Temple and Schur bounds for Cu₄ as a triangle with a dangling site

All 4 sites are Cu²⁺ (s = 1/2). H = Σ J Sᵢ·Sⱼ over 4 bonds (model values, cm⁻¹):
J = 20 on 3–4
J = 10 on 1–2, 1–3, 2–3
Bound E(S), the lowest energy of total spin S, and find the ground state's spin.

Bounds are rounded outwards (lower ones down, upper ones up), and the squared elements w and the terms of Schur's sum are rounded up. Errors and differences come from the printed numbers.

With S(…) summing spins, H is H₀ = 10 S₁·S₂ + 10 S(1,2,4)·S₃ plus V = 10 S₃·S₄. If S(1,2) and S(1,2,4) have spins a and b, H₀ has Kambe's levels ε = 5 a(a+1) − 5 b(b+1) + 5 S(S+1) − 11.25. Also 10 S₃·S₄ ≥ −10×(1/2)×(1/2 + 1) = −7.5.

By Weyl, a sector's nth level is at least its nth ε − 7.5; ρ is this bound for n = 2. Its first Kambe state has ⟨H⟩ = η ≥ E, where each bond of V adds J × projection factors × the dot product of the groups it joins. V's squared elements w to other states follow from 6j symbols, and only nonzero ones are listed. Temple gives E ≥ η − Σw/(ρ − η) if η < ρ. The Schur complement gives E ≥ L if L < ρ and Σ w/(ε − 7.5 − L) ≤ η − L.

S = 1, 3 multiplets: (a, b) = (1, 3/2) at ε = −10, (0, 1/2) at −5, (1, 1/2) at 5.
  η = −10 + 10×(1/3)×(−5/4) = −85/6, between −14.167 and −14.166, and ρ = −12.5.
  To (1, 1/2) at 5: w = 10²×2/9 < 22.23
  Temple: E ≥ −14.167 − 22.23/1.666 ≥ −27.52, worse than Weyl's −17.5.
  Schur: L = −15.84 works, as 22.23/13.34 ≤ 1.667 ≤ 1.673.

S = 0, 2 multiplets: (a, b) = (0, 1/2) at ε = −15, (1, 1/2) at −5.
  η = −15 + 10×(−3/4) = −22.5, and ρ = −12.5.
  Every w vanishes, so E = η.

Diagonalization certifies −15.308 ≤ E(1) ≤ −15.307. Errors from that upper end, relative to η − E ≈ −14.166 + 15.307 = 1.141, with Schur and Ritz keeping the lowest Kambe states exactly:
  Weyl: ≥ −17.5 (192%)
  Temple: ≥ −27.52 (1070%)
  1 to 2 states: ≥ −15.84 (47%), ≤ −14.166 (100%)
Second-order perturbation theory, −14.166 − 22.23/15 ≈ −15.65, is too low by 30% of η − E.

For other spins Weyl gives E(2) ≥ 2.5 from (1, 3/2). So S = 0 is lowest, by between −15.308 + 22.5 = 7.192 and −15.307 + 22.5 = 7.193 cm⁻¹.